Flux 0 or π in the Hubbard model on a chain with four-rings and six sites per cell

Spin-½ electrons move on an infinite one-dimensional lattice with sites A, B, C, D, E and F in each cell. Each cell's bonds, with the far end's cell offset in brackets, are of three types:
  α: A–B, A–D, B–F, D–F
  β: A–C, E–F
  γ: C–E(1)
Coordination numbers are 3 for A and F, and 2 for B, C, D and E.

  H = −Σ_bonds t T_ij + Σ_sites U d_i,

with T_ij = Σ_σ (c†_iσ c_jσ + h.c.), n_i = n_i↑ + n_i↓ and d_i = n_i↑ n_i↓. Here t = 1 and U = 8. In a second model t has the opposite sign on B–F and C–E(1), in every cell. Which has the lower ground-state energy per site e, at n = 1/6, 1/3, 2/3, 5/6 and 1 electrons per site?

Bounds are rounded outwards (lower ones down, upper ones up). Gaps come from the printed numbers.

Only the product of signs around a ring matters. The mean diagonal element of the k-th power of the matrix −t_ij sums closed walks of k steps. For k = 2 to 6 it is 7/3, 0, 31/3, 0 and 154/3 in the first model, and 7/3, 0, 23/3, 0 and 82/3 in the second, so rings of four sites tell them apart.

Lower bounds come from Anderson's argument. In a symmetry-averaged state equivalent terms have equal means, so one cell of H − μ Σ n_i has the same mean as any cluster operator h with the same total coefficient for each type of term. That mean is at least the lowest level of h over all particle numbers. The equivalent sites are A ~ F, B ~ D and C ~ E. In the second model the symmetries may change signs of c, so within a type a hopping on a reversed bond counts with a minus sign. The coefficients are optimized on the sites A0 B0 C0 E1, and then on A0 B0 C0 D0 E0 F0 E1, there with T_ij and S_i·S_j allowed on further pairs (S_i the spin at i), in 2 s a point. Sites are named by position, so B1 is site B of cell 1. Upper bounds are from matrix-product states of bond dimension up to 56. The gap between the two is given relative to the energy that the upper bound gains over uncorrelated sites, filled at random so as to minimize just the on-site terms. These have energy 0.

For the first model at n = 2/3, with sites numbered from 1 as listed, the coefficients on four sites, at μ = 0.18, round to
  h = −4 T_12 − 2 T_13 − T_34 + 16 d_1 + 16 d_2 + 12.73 d_3 + 3.27 d_4 − 0.36 n_1 − 0.36 n_2 − 0.36 n_3.
With 0, 1, 2, … electrons the lowest levels are about 0.00, −4.85, −6.798, −6.795, −5.44, −1.57, 10.18, 25.92, 45.84. The proved minimum gives e ≥ [−6.7976 + 0.18 × 4]/6 ≥ −1.0130. A separate certificate, not shown, has less rounded coefficients, and its own minimum over all particle numbers gives −1.0128.

The table's other lower bounds, including all those on 7 sites, come from separate certificates that are not shown. Unless stated otherwise, what follows uses the better lower bound in each row.
n | model | lower bound, 4 sites | lower bound, 7 sites | upper bound | gap
1/6 | first | −0.3987 | −0.3917 | −0.3833 | 2.2%
1/6 | second | −0.3987 | −0.3334 | −0.3333 | 0.030%
1/3 | first | −0.7648 | −0.6838 | −0.6678 | 2.4%
1/3 | second | −0.7648 | −0.6154 | −0.6109 | 0.74%
2/3 | first | −1.0128 | −0.8000 | −0.7733 | 3.5%
2/3 | second | −1.0128 | −0.8017 | −0.7840 | 2.3%
5/6 | first | −0.8963 | −0.6357 | −0.5989 | 6.1%
5/6 | second | −0.8963 | −0.6655 | −0.6357 | 4.7%
1 | first | −0.6805 | −0.3686 | −0.3576 | 3.1%
1 | second | −0.6805 | −0.3922 | −0.3838 | 2.2%

The second energy minus the first lies, at
  n = 1/6: between −0.3334 + 0.3833 = 0.0499 and −0.3333 + 0.3917 = 0.0584, so the first model is lower.
  n = 1/3: between −0.6154 + 0.6678 = 0.0524 and −0.6109 + 0.6838 = 0.0729, so the first model is lower.
  n = 2/3: between −0.8017 + 0.7733 = −0.0284 and −0.7840 + 0.8000 = 0.016, so these bounds do not decide. The trial energies differ by −0.0107.
  n = 5/6: between −0.6655 + 0.5989 = −0.0666 and −0.6357 + 0.6357 = 0, so these bounds do not decide. The trial energies differ by −0.0368.
  n = 1: between −0.3922 + 0.3576 = −0.0346 and −0.3838 + 0.3686 = −0.0152, so the second model is lower.
The 4-site bound has no ring in it, so it cannot tell the models apart. By continuity the two energies cross between n = 1/3 and 1.